Weighted cluster bounds for the mass-imbalanced Hubbard model on the two-leg ladder at n = 1

Spin-½ electrons move on an infinite one-dimensional lattice with sites A and B in each cell. Each cell's bonds, with the far end's cell offset in brackets, are of two types:
  α (legs): A–A(1), B–B(1), with t↑ = 1, t↓ = 0.6
  β (rungs): A–B, with t↑ = 0.5, t↓ = 0.3
Each site has three bonds.

  H = Σ_bonds [−t↑ T↑_ij − t↓ T↓_ij] + Σ_sites (U/2) q_i²,

with T↑_ij = c†_i↑ c_j↑ + h.c., T↓_ij = c†_i↓ c_j↓ + h.c. and q_i = n_i − 1. Here U = 8. There is n = 1 electron per site, with any magnetization, and e is the ground-state energy per site. How well do clusters of 2 to 8 sites bound e from below?

Bounds are rounded outwards (lower ones down, upper ones up), and levels are rounded down unless marked “about”. Unless stated otherwise, gaps and percentages come from the printed numbers.

Single bonds. Sharing each site's terms equally among its bonds writes H as a sum of two-site operators h.
  α, 2 per cell: h = −T↑_12 − 0.6 T↓_12 + (4/3)(q_1² + q_2²). With N = 0 to 4 electrons the lowest levels are 8/3, 1/3, 4/3 − (4/15)√61 ≥ −0.7494, 1/3 and 8/3.
  β, 1 per cell: h = −0.5 T↑_12 − 0.3 T↓_12 + (4/3)(q_1² + q_2²). The levels are 8/3, 5/6, 4/3 − (4/15)√34 ≥ −0.2216, 5/6 and 8/3.
The minima add, so e ≥ [2 × (−0.7494) − 0.2216]/2 = −0.8602.

Upper bounds come from trial states. Uncorrelated sites, filled at random so as to minimize just the on-site terms, have energy 0. A Hartree–Fock state in a doubled cell (local spins up to 0.48, hardly any net spin) gives e ≤ −0.1855. Matrix-product states of bond dimension 16, 40 and 100 give e ≤ −0.2218, −0.2270 and −0.2278. A gap is the distance from a lower bound to −0.2278, relative to the energy 0.2278 gained over the uncorrelated sites.

Anderson's clusters. Averaging a ground state over the lattice's symmetries keeps its energy and gives equivalent terms equal means. All sites are equivalent. So if a cluster operator h has the same total coefficient, for each type of term, as one cell of H − μ Σ q_i, then 2e = ⟨h⟩, which is at least the lowest level λ of h over all sectors of particle number and Sᶻ. Each bound has its own best μ, and a cluster's means refer to a mixture of the lowest states of h with the right density. The table gives the lower bound on e when each total is shared equally, and when the shares are optimized. Sites are named by position, so B1 is site B of cell 1.
row | sites | shape | bonds | largest sector | equal weights | optimized | gap | seconds
(a) | A0 B0 A1 | path | 1α 1β | 9 | −0.7651 | −0.5809 | 155% | 0.1
(b) | A0 B0 A1 B1 | 4-ring | 2α 2β | 36 | −0.5666 | −0.5666 | 149% | <0.1
(c) | A0 A1 B1 A2 | star | 2α 1β | 36 | −0.4503 | −0.2981 | 31% | 0.1
(d) | A0 B0 A1 B1 A2 | 4-ring, one dangling site | 3α 2β | 100 | −0.4149 | −0.2933 | 29% | 0.6
(e) | A0 B0 A1 B1 A2 B2 | two 4-rings | 4α 3β | 400 | −0.3521 | −0.2835 | 24% | 0.7
(f) | A0 B0 A1 B1 A2 B2 A3 | two 4-rings, one dangling site | 5α 3β | 1225 | −0.3358 | −0.2600 | 14% | 7
(g) | A0 B0 A1 B1 A2 B2 A3 B3 | three 4-rings | 6α 4β | 4900 | −0.3253 | −0.2537 | 11% | 12
Optimized, (c) with 4 sites beats every equal-weight row. At equal size, optimized (c) beats (b) despite having fewer bonds.

Number the sites as listed, from 1. Row (a) has bonds α 13, β 12. Its optimized weights, at μ = 0, round to
  h = −1.2 T↓_13 − 0.3 T↓_12 − 2 T↑_13 − 0.5 T↑_12 + 5.85 q_1² + 2.15 q_3².
With 0, 1, 2, … electrons the lowest levels are about 8.00, 1.24, −1.160, −1.162, −1.160, 1.24, 8.00. The proved minimum gives e ≥ −1.1620/2 = −0.5810. A separate certificate, not shown, has less rounded coefficients, and its own minimum over all particle numbers gives −0.5809.

Row (d) has bonds α 13 24 35, β 12 34. Its optimized weights, at μ = 0, round to
  h = −0.62 T↓_13 − 0.58 T↓_35 − 0.04 T↓_12 − 0.26 T↓_34 − 1.02 T↑_13 − 0.01 T↑_24 − 0.97 T↑_35 − 0.06 T↑_12 − 0.44 T↑_34 + 0.77 q_1² + 6.73 q_3² − 0.01 q_4² + 0.51 q_5².
The levels are about 8.00, 0.93, −0.10, −0.582, −0.590, −0.589, −0.590, −0.582, −0.10, 0.93, 8.00. The proved minimum gives e ≥ −0.5901/2 ≥ −0.2951. A separate certificate with less rounded coefficients gives −0.2933.

Row (e) has bonds α 13 24 35 46, β 12 34 56. Its optimized weights, at μ = 0, round to
  h = −1.2(T↓_13 + T↓_24 + T↓_35 + T↓_46)/4 − 0.03(T↓_12 + T↓_56)/2 − 0.27 T↓_34 − 2(T↑_13 + T↑_24 + T↑_35 + T↑_46)/4 − 0.07(T↑_12 + T↑_56)/2 − 0.43 T↑_34 + 1.05(q_1² + q_2² + q_5² + q_6²)/4 + 6.95(q_3² + q_4²)/2.
The levels are about 8.00, 3.96, 0.75, 0.25, −0.15, −0.39, −0.567, −0.39, −0.15, 0.25, 0.75, 3.96, 8.00. The proved minimum gives e ≥ −0.5669/2 ≥ −0.2835.

Row (f) has bonds α 13 24 35 46 57, β 12 34 56. In its certificate, at μ = 0, h is the sum over rows of the coefficient times the average of the operators.
operators | equal share | mean at equal shares (uncertified) | optimized coefficient, rounded
T↑_ij on α bonds, total −2:
  T↑_13 | 1/5 | 0.45 | −0.48
  T↑_24 | 1/5 | 0.36 | −0.09
  T↑_35 | 1/5 | 0.26 | −0.91
  T↑_46 | 1/5 | 0.38 | −0.1
  T↑_57 | 1/5 | 0.45 | −0.42
T↓_ij on α bonds, total −1.2:
  T↓_13 | 1/5 | 0.45 | −0.3
  T↓_24 | 1/5 | 0.35 | −0.05
  T↓_35 | 1/5 | 0.22 | −0.55
  T↓_46 | 1/5 | 0.36 | −0.05
  T↓_57 | 1/5 | 0.45 | −0.25
T↑_ij on β bonds, total −0.5:
  T↑_12 | 1/3 | 0.08 | −0.02
  T↑_34 | 1/3 | 0.06 | −0.29
  T↑_56 | 1/3 | 0.08 | −0.19
T↓_ij on β bonds, total −0.3:
  T↓_12 | 1/3 | 0.06 | −0.01
  T↓_34 | 1/3 | 0.05 | −0.18
  T↓_56 | 1/3 | 0.06 | −0.11
q_i², total 8:
  q_1² | 1/7 | 0.06 | 0.18
  q_2² | 1/7 | 0.05 | −0.01
  q_3² | 1/7 | 0.09 | 3.71
  q_4² | 1/7 | 0.09 | 0.67
  q_5² | 1/7 | 0.09 | 3.23
  q_6² | 1/7 | 0.05 | 0.12
  q_7² | 1/7 | 0.06 | 0.1
The levels are about 8.00, 3.52, 0.65, −0.04, −0.27, −0.41, −0.523, −0.520, −0.523, −0.41, −0.27, −0.04, 0.65, 3.52, 8.00. The proved minimum gives e ≥ −0.5234/2 = −0.2617. A separate certificate with less rounded coefficients gives −0.2600. Equal weights let ⟨T↓_57⟩ exceed ⟨T↓_35⟩ by 0.23, and the optimum brings both to about 0.30.

Reweighting (f) gains 0.0758, or 70% of its gap at equal weights. By the unrounded bounds of separate runs, reweighting only q_i² gives 44% of that gain, only T↓_ij gives 8%, only T↑_ij gives 7% and only q_i gives under 1%. Reweighting all but q_i² gives 8%, all but T↓_ij gives 86%, all but T↑_ij gives 77% and all but q_i gives over 99%.

The gap 0.0322 of (f) splits among the terms of H by the difference of their uncertified means:
term | coefficient per site | mean in the bound | in the best trial state | part of the gap
T↑_ij on α bonds | −1 | 0.30621 | 0.26161 | 0.045
T↓_ij on α bonds | −0.6 | 0.29523 | 0.24169 | 0.032
T↑_ij on β bonds | −0.25 | 0.09055 | 0.08096 | 0.002
T↓_ij on β bonds | −0.15 | 0.07351 | 0.06359 | 0.001
q_i² | 4 | 0.06425 | 0.05213 | −0.048

Result: −0.2537 ≤ e ≤ −0.2278, a gap of 11%. The lower bound comes from row (g), by a separate certificate that is not shown. The best mean-field energy found, −0.1855, is too high by 0.0423 to 0.0682.